Pairing of 68 active electrons in shells on a sphere's surface: quasi-spin bounds

Above one frozen level, the model keeps six levels (l=1, l=2, l=3, l=4, l=5, l=6) at ε = 0, 2, 5, 9, 14, 20 (in model units), with room for Ω = 3, 5, 7, 9, 11, 13 time-reversed pairs. All 68 electrons are paired (seniority 0). With p_j pairs in level j, and S₊ = Σ S_j₊ creating a pair in any state,
H = 4 p₂ + 10 p₃ + 18 p₄ + 28 p₅ + 40 p₆ − G S₊S₋, G = 0.6.
Bound the lowest energy E in this sector.

Bounds are rounded outwards (lower ones down, upper ones up), and the terms that go into them to the safe side. Gaps come from the printed numbers, unless stated otherwise.

The levels are quasi-spins 3/2, 5/2, 7/2, 9/2, 11/2, 13/2, with S_j₊S_j₋ = p_j(Ω_j − p_j + 1). The Fermi sea p = (3, 5, 7, 9, 10, 0) gives E ≤ 532 − 0.6·(3·1 + 5·1 + 7·1 + 9·1 + 10·2) = 505.6. The total quasi-spin is ≤ 24, so its Casimir gives S₊S₋ ≤ 34·15 = 510 and E ≥ 532 − 0.6·510 = 226. The state φ that attains 510 fills each level to 17/24, and has energy (17/24)·1080 − 306 ≤ 459.0.

Schur complement. The state φ draws 34 of 48 places without replacement, so its energy variance is (34·14/47)·[33120/48 − (1080/48)²] ≤ 1860.96. Orthogonal to φ the quasi-spin is ≤ 23, so S₊S₋ ≤ 33·14 and H ≥ 532 − 0.6·462 = 254.8. The lower root of (459 − E)(254.8 − E) = 1860.96 gives E ≥ 246.0.

Pair vibrations (RPA). Close the lowest five levels, with 35 pairs and energy 560. Let b = S_j₋/√Ω_j above and S_j₊/√Ω_j below. Then b†b is at most the number of excitations and [b, b†] ≤ 1, so Bogoliubov's sum of squares for true bosons, if stable, still bounds H from below. Give the bosons the coupling 0.19, and bound the other 0.41 of G by the Casimir. The modes solve
3/z + 5/(z − 4) + 7/(z − 10) + 9/(z − 18) + 11/(z − 28) + 13/(40 − z) = 1/0.19.
At z = 32.86 the left side is at most 0.0913 + 0.1733 + 0.3063 + 0.6057 + 2.2634 + 1.8208 < 1/0.19, so this chemical potential is stable, and the roots below that are ≤ 0.38, 4.75, 11.21, 19.88 and 32.86. Their shifts from the closed levels give the zero-point energy, and the missing pair counts at the chemical potential, so E ≥ 560 − 32.86 − (0.38 − 0) − (4.75 − 4) − (11.21 − 10) − (19.88 − 18) − (32.86 − 28) − 0.41·510 ≥ 308.9.

Two-level pieces. Write H as a sum of five pieces, each with one step of the spectrum and a share of G, so that E is at least the sum of their minima. With q pairs above level k, a piece is tridiagonal in q, for two quasi-spins that Perron–Frobenius makes maximal.
k | piece | quasi-spins | q | lowest ≥
1 | 4 q − 0.006 S₊S₋ | 3/2, 45/2 | 31 to 34 | 121.18
2 | 6 q − 0.006 S₊S₋ | 4, 20 | 26 to 34 | 153.59
3 | 8 q − 0.108 S₊S₋ | 15/2, 33/2 | 19 to 33 | 113.35
4 | 10 q − 0.216 S₊S₋ | 12, 12 | 10 to 24 | 36.58
5 | 12 q − 0.264 S₊S₋ | 35/2, 13/2 | 0 to 13 | −50.29
Piece 1 has diagonal (121.192, 125.288, 129.408, 133.552) and off-diagonal −0.006·(√1344, √1716, √1224). Shifted by −121.18, its pivots are 0.0120, 0.0760, 7.42, 12 > 0.
Summing all five, E ≥ 374.4.

Barta. No off-diagonal element of H is positive, so E is at least the least local energy Hψ/ψ of any ψ > 0. With the amplitude Π x_j^p_j on each placement of the 34 pairs, Hψ/ψ = Σ 2ε_j p_j − G[34 + (Σ p_j/x_j)(Σ (Ω_j − p_j) x_j)]. For x = 1, 0.92, 0.81, 0.68, 0.51, 0.3, the five lowest of the 6,877 fillings p and the highest are
(3, 5, 7, 9, 10, 0): 532 − 0.6·(34 + 49.92·4.41) ≥ 379.5
(3, 5, 7, 6, 0, 13): 718 − 0.6·(34 + 69.234·7.65) ≥ 379.8
(3, 5, 7, 5, 1, 13): 728 − 0.6·(34 + 69.73·7.82) ≥ 380.4
(3, 5, 7, 4, 2, 13): 738 − 0.6·(34 + 70.22·7.99) ≥ 380.9
(3, 5, 6, 7, 0, 13): 726 − 0.6·(34 + 69.47·7.78) ≥ 381.3
(0, 1, 7, 9, 11, 6): 784 − 0.6·(34 + 64.54·8.78) ≥ 423.6
So E ≥ 379.5.

The projected BCS state (S₁₊ + 0.91 S₂₊ + 0.78 S₃₊ + 0.61 S₄₊ + 0.43 S₅₊ + 0.26 S₆₊)³⁴|0⟩/34! has a squared norm of about 9.80×10⁻⁸, the t³⁴ coefficient of (1 + t)³ (1 + 0.8281 t)⁵ (1 + 0.6084 t)⁷ (1 + 0.3721 t)⁹ (1 + 0.1849 t)¹¹ (1 + 0.0676 t)¹³. It has ⟨p⟩ ≈ 2.77, 4.54, 6.16, 7.34, 7.53, 5.65 and, from unrounded values, Σ 2ε_j⟨p_j⟩ ≤ 648.9242 and ⟨S₊S₋⟩ ≥ 418.3373, so E ≤ 648.9242 − 0.6·418.3373 ≤ 397.922. Barta's least and greatest local energies Hψ/ψ for a converged ψ > 0 (6,877 components, 0.3 s) give 397.872 ≤ E ≤ 397.873, with ⟨p⟩ ≈ 2.77, 4.55, 6.16, 7.37, 7.51, 5.63. That upper bound is a gain of 107.727 on the sea, of which this projected state misses 0.045%.

The column G = 0.6 gives the gap from each lower bound above to 397.873, as a share of that gain. The other two use their own gains, and retuned, unrounded bounds.
method | G = 0.15 | G = 0.6 | G = 2.4 | time
Casimir | 3797% | 160% | 24% | <1 ms
Schur | 3839% | 141% | 13% | <1 ms
bosons | 33% | 83% | 15% | 0.2 s
two-level pieces | 347% | 22% | 1.0% | 0.1 s
Barta | 411% | 17% | 0.61% | 0.1 s